Sharing out the kinetic energy in H₅⁴⁺ as a piece of the face-centred cubic lattice

Nuclei 1–5, each of charge 1, are fixed at (0,1,1), (1,0,1), (1,1,0), (1,2,1) and (2,1,1), in units of 3/√2. An electron in ℝ³, at distances r₁, …, r₅ from them, has H = −½Δ − 1/r₁ − … − 1/r₅ in atomic units. How well do fragments of fewer than 5 nuclei bound its ground energy E from below?

Bounds are rounded outwards (lower ones down, upper ones up). Gaps, and the percentages of them closed, come from the printed bounds.

The point group C₄v makes the sites within {1,2,4,5} equivalent. The distances are
site | to 1 | to 2 | to 3 | to 4 | to 5
1 | 0 | 3 | 3 | 3 | 4.24
3 | 3 | 3 | 0 | 3 | 3

If H is an average of Hamiltonians with charges on fewer sites, E is at least the average of their ground energies, since H's ground state is a trial state for each of these fragments. If each fragment's weight is shared among its images under C₄v, it's enough to match the total charges 4 on {1,2,4,5} and 1 on {3}. Single atoms do best with charge 5 each and the weights 4/5 and 1/5, which gives E ≥ −12.5. For more sites, a search with linear programs picks weights, and charges in steps of 0.5. Pairs are certified in spheroidal coordinates, larger fragments by Birman–Schwinger.

With nearest-neighbour pairs:
−½Δ − 2.5/r₁ − 2.5/r₂ (sites 3 apart) ≥ −3.983, weight 3/5
−½Δ − 2.5/r₁ − 2.5/r₃ (sites 3 apart) ≥ −3.983, weight 2/5
The charges add up: (3/5)(5) + (2/5)(2.5) = 4 on {1,2,4,5}; (2/5)(2.5) = 1 on {3}. So E ≥ −(3/5)(3.983) − (2/5)(3.983) ≥ −3.983.

With all pairs:
−½Δ − 2.5/r₁ − 2.5/r₃ (sites 3 apart) ≥ −3.983, weight 2/5
−½Δ − 2.5/r₁ − 2.5/r₅ (sites 4.24 apart) ≥ −3.717, weight 3/5
The charges add up: (2/5)(2.5) + (3/5)(5) = 4 on {1,2,4,5}; (2/5)(2.5) = 1 on {3}. So E ≥ −(2/5)(3.983) − (3/5)(3.717) ≥ −3.824.

With triples:
−½Δ − 2/r₁ − 2/r₂ − 2/r₄ (sites 3, 3, 4.24 apart) ≥ −3.375, weight 1/3
−½Δ − 1.5/r₁ − 1.5/r₃ − 1.5/r₅ (sites 3, 4.24, 3 apart) ≥ −2.193, weight 2/3
The charges add up: (1/3)(6) + (2/3)(3) = 4 on {1,2,4,5}; (2/3)(1.5) = 1 on {3}. So E ≥ −(1/3)(3.375) − (2/3)(2.193) ≥ −2.587.

With quadruples:
−½Δ − 1/r₁ − 1/r₂ − 1/r₃ − 1/r₄ (sites 3, 3, 3, 3, 4.24, 3 apart) ≥ −1.681, weight 1/4
−½Δ − 1.5/r₁ − 1.5/r₂ − 1.5/r₃ − 1.5/r₄ ≥ −2.814, weight 1/2
−½Δ − 1/r₁ − 1/r₂ − 1/r₄ − 1/r₅ (sites 3, 3, 4.24, 4.24, 3, 3 apart) ≥ −1.595, weight 1/4
The charges add up: (1/4)(3) + (1/2)(4.5) + (1/4)(4) = 4 on {1,2,4,5}; (1/4)(1) + (1/2)(1.5) = 1 on {3}. So E ≥ −(1/4)(1.681) − (1/2)(2.814) − (1/4)(1.595) ≥ −2.226.

All 5 nuclei together, with 17 Sturmian shells each, give −2.0487 ≤ E ≤ −2.0466 in 1.7 s. Gaps are measured from −2.0466.
fragments | site sets tried | lower | gap/(−E) | previous gap closed | added time
atoms | 2 | −12.5 | 511% | – | –
nearest-neighbour pairs | 2 | −3.983 | 95% | 81% | 40 ms
all pairs | 3 | −3.824 | 87% | 8% | 40 ms
triples | 3 | −2.587 | 26% | 70% | 4.8 s
quadruples | 2 | −2.226 | 8.8% | 67% | 4.2 s

By weight, the chosen pairs are 3.74 apart, against 3.25 over all 10 pairs. Searching again without one pair and its equivalents takes −3.824 to −4.973 for {1,3} and −3.983 for {1,5}. The pair bound lets each fragment choose its own state, with these uncertified moments:
state | ⟨−½Δ⟩ | ⟨1/r⟩ at 1,2,4,5 | ⟨1/r⟩ at 3
{1,3}, charges 2.5, 2.5 | 3.01 | 1.40 | 1.40
{1,5}, charges 2.5, 2.5 | 3.11 | 1.37 | –
all 5 | 0.42 | 0.462 | 0.620
On average they pay 3.07 of kinetic energy for 6.89 of attraction, where the real state pays 0.42 for 2.5.

The nuclei repel by at least 3.138, so the −2.587 from triples, unlike the atoms' bound, puts this geometry above −0.5, the energy of hydrogen and 4 distant bare nuclei.